Laser alignment of 3H-diazirine at 1000 GW/cm²

Treat 3H-diazirine (SMILES C1N=N1) as a rigid rotor with polarizabilities 4.42, 3.31 and 3 Å³ along its principal axes of inertia a, b and c (B3LYP/def2-SVPD), in a linearly polarized, nonresonant laser. With no angular momentum about the polarization, a state is a function of the polarization's direction n = (x, y, z) in that frame. In GHz, with L = −i n×∇ on the unit sphere, rounded rotational constants, a coupling of 0.3163 per Å³·GW/cm² and an isotropic shift dropped,

H = 41.5 L_x² + 23.8 L_y² + 16.9 L_z² − 449x² − 98y².

Ignoring nuclear spin, bound the ground level E, the distance δ to the lowest level that is odd under n → −n, and the alignment ⟨x²⟩. All claims are about this model, not about experiment.

Bounds, including derived ones, are rounded outwards (lower ones down, upper ones up). Percentages come from the printed numbers.

Write X = x², Y = y² and Z = z², so that X + Y + Z = 1. Since ‖(iL_x − w·yz)ψ‖² ≥ 0, L_x² ≥ w(Z − Y) − w²YZ for any real w, and cyclically for the other axes. The choices w = (−0.16, 3.77, −3.92) give

41.5 L_x² ≥ −6.64(Z − Y) − 1.0624YZ,
23.8 L_y² ≥ 89.726(X − Z) − 338.26702ZX,
16.9 L_z² ≥ −66.248(Y − X) − 259.69216XY,

so H ≥ U ≈ −293.03X − 157.61Y − 96.37Z − 1.06YZ − 338.27ZX − 259.69XY. A quadratic on a triangle is lowest at a corner, or at a stationary point of an edge or of the inside. The corners give −293.03, −157.61 and −96.37, and the stationary points −307.85 at (0.791, 0, 0.209), −307.89 at (0.761, 0.239, 0) and −307.82 at (0.78, 0.092, 0.129). Hence E ≥ −307.9, where the potential alone gives −449.

The table shows what each square is worth, with the other w's optimized again. If the w's add to zero, U is the local energy of the exponential of a quadratic form, as in Barta's method. Slack is the distance to the best upper bound below, −291.1450526, relative to the zero-point energy 158.

choice | bound | slack
all three free | −307.9 | 11%
sum zero: (0.03, 3.8, −3.83) | −307.9 | 11%
without 41.5 L_x² | −308.0 | 11%
without 23.8 L_y² | −364.5 | 46%
without 16.9 L_z² | −343.7 | 33%

Here the third free parameter gains almost nothing over Barta's form.

From above, |x|³ has ⟨x²⟩ = 7/9 and energy 40.7·9/5 − 449·7/9 − 98/9, so E ≤ −286.8, too high by 2.8% of the zero-point energy. To converge, keep the spherical harmonics of one parity up to degree J (Ritz's upper bound), and among the rest replace the potential by −449. That lowers H and leaves only degree J + 2 coupled, while higher degrees lie above 16.9(J + 4)(J + 5) − 449.

J (even, odd) | E | odd level | δ | time
0, 1 | [−395, −182] | [−334, −248] | [−152, 147] | 10 ms
2, 3 | [−300, −280] | [−290.8, −287.7] | [−11, 13] | 10 ms
4, 5 | [−291.23, −290.87] | [−289.783, −289.748] | [1.08, 1.49] | 10 ms
6, 7 | [−291.1454, −291.1429] | [−289.77704, −289.77688] | [1.3658, 1.3686] | 20 ms
8, 9 | [−291.1450596, −291.1450526] | [−289.77702161, −289.77702130] | [1.36803, 1.36804] | 20 ms

This passes the three squares at J = 2. Without the laser δ would be 40.7, so it is now 0.034 of that. E is concave in the coefficient 449 of −x², with slope −⟨x²⟩. It is at least −288.0833 at 445 and −294.2125 at 453, and at most −291.145 midway. So (−288.0833 + 291.145)/4 ≤ ⟨x²⟩ ≤ (−291.145 + 294.2125)/4, and the a axis of 3H-diazirine has 0.7654 ≤ ⟨x²⟩ ≤ 0.7669. The last Ritz state has means (0.766, 0.117, 0.117) for (X, Y, Z), uncertified.

Gaps and ratios use the printed bounds unless stated. Intermediate decimals and uncertified values are each rounded from full precision.